The one-dimensional soft-Coulomb model of [H–Li–H]²⁺

Three electrons on a continuous line repel by w(r) = 1/√(r² + 1), in atomic units. Fixed nuclei of charges 1, 3 and 1 at x = −4, 0 and 4 attract each with v(x) = −1/√((x + 4)² + 1) − 3/√(x² + 1) − 1/√((x − 4)² + 1). E is the lowest quartet. Nuclear repulsion is not included.

Bounds, including those on v, orbital energies and Onsager's cost, are rounded outwards (lower ones down, upper ones up). Gaps and the percentage recovered come from the printed numbers.

Cutting the line at ±11 with Neumann conditions can only lower E, and v ≥ −0.480 outside. With one, two or three electrons out there, their repulsion dropped and the rest bounded as below, the energy is at least −4.316 − 0.480 = −4.796, −2.836 − 2 × 0.480 = −3.796 or −3 × 0.480 = −1.440. So a lower bound for |x| < 11 holds on the whole line, up to −4.796.

At the nuclei, v(0) = −1/√17 − 3 − 1/√17 = −3.485 and v(4) = −1/√65 − 3/√17 − 1 = −1.852. Inside the cuts, orbitals 1 to 5 have energies of at least −2.836, −1.939, −1.646, −1.469, −1.174. Dropping w gives E ≥ −2.836 − 1.939 − 1.646 = −6.421.

Onsager: w is positive definite, so the three electrons with countercharges 0.6, 1.3 and 0.6 at −4, 0 and 4 have energy ≥ 0, self-terms included. In place of their repulsion, v becomes −0.4/√((x + 4)² + 1) − 1.7/√(x² + 1) − 0.4/√((x − 4)² + 1), at a cost of ½(3 + 0.6² + 1.3² + 0.6²)w(0) + 1.56w(4) + 0.36w(8) ≤ 3.129. The new levels inside the cuts give E ≥ −1.438 − 0.873 − 0.695 − 3.129 = −6.135, recovering 29% of w's effect (about 1.00).

A preliminary trial state gives E ≤ −5.41. Bazley's inequality w ≥ P[P(w + c)⁻¹P]⁻¹P − c holds for any projection P and shift c > 0. If P keeps the orbital products with energy under the cutoff −5.41 + 3c, all others stay at or above −5.41, and a finite matrix gives the bound. Projected singly, the pairs in the orbitals (1,2,3), even or odd under exchange, would trade means for harmonic means:
pair | number | ⟨w⟩ | 1/⟨1/(w + 0.2)⟩ − 0.2
(1,2) odd | 1 | 0.576 − 0.081 ≈ 0.495 | 0.454
(1,3) odd | 1 | 0.364 − 0.014 ≈ 0.350 | 0.321
(2,3) odd | 1 | 0.407 − 0.113 ≈ 0.294 | 0.257
First order is about −6.421 + 0.495 + 0.350 + 0.294 ≈ −5.282. The cutoff −4.81 keeps 23 quartets and gives −5.429. The best trial state's main configurations in the first eight orbitals have these uncertified weights.
orbitals | energy | in that matrix's lowest state | in the best trial state
(1,2,3) | −2.836 − 1.939 − 1.646 = −6.421 | 0.7394 | 0.7171
(1,3,4) | −2.836 − 1.646 − 1.469 = −5.951 | 0.2052 | 0.2223
(1,2,5) | −2.836 − 1.939 − 1.174 = −5.949 | 0.0511 | 0.0537
(1,4,5) | −2.836 − 1.469 − 1.174 = −5.479 | 0.0040 | 0.0053
(2,3,5) | −1.939 − 1.646 − 1.174 = −4.759 | left out | 0.0005
(3,4,5) | −1.646 − 1.469 − 1.174 = −4.289 | left out | 0.0004
all others | – | 0.0003 | 0.0007

Rayleigh–Ritz with walls at ±11 gives upper bounds, and gaps are relative to w's effect, 1.00.
c | cutoff | Neumann states | lower | upper | gap | time
0.2 | −4.81 | 23 | −5.429 | −5.416 | 1.3% | 40 ms
0.5 | −3.91 | 63 | −5.4214 | −5.4187 | 0.27% | 50 ms
1 | −2.41 | 219 | −5.42002 | −5.41947 | 0.055% | 70 ms
2 | 0.59 | 853 | −5.419681 | −5.419607 | 0.0074% | 0.32 s
So −5.419681 ≤ E ≤ −5.419607. The trial state has ⟨Σw⟩ ≈ 0.862 and largest natural occupations 1.000, 0.997, 0.997, 0.003, with 0.81, 1.38 and 0.81 electrons nearest to x = −4, 0 and 4.

Moving the three nuclei gives:
spacings | nuclear repulsion | that plus E
3, 3 | 6w(3) + w(6) = 2.0618 | [−3.79677, −3.79648]
3.5, 3.5 | 6w(3.5) + w(7) = 1.7897 | [−3.83714, −3.83692]
4, 4 | 6w(4) + w(8) = 1.5792485 | [−3.840433, −3.840358]
4.5, 4.5 | 6w(4.5) + w(9) = 1.4120 | [−3.82622, −3.82606]
5.5, 5.5 | 6w(5.5) + w(11) = 1.1638 | [−3.78409, −3.78363]
So along this path the total has a local minimum between (3.5, 3.5) and (4.5, 4.5).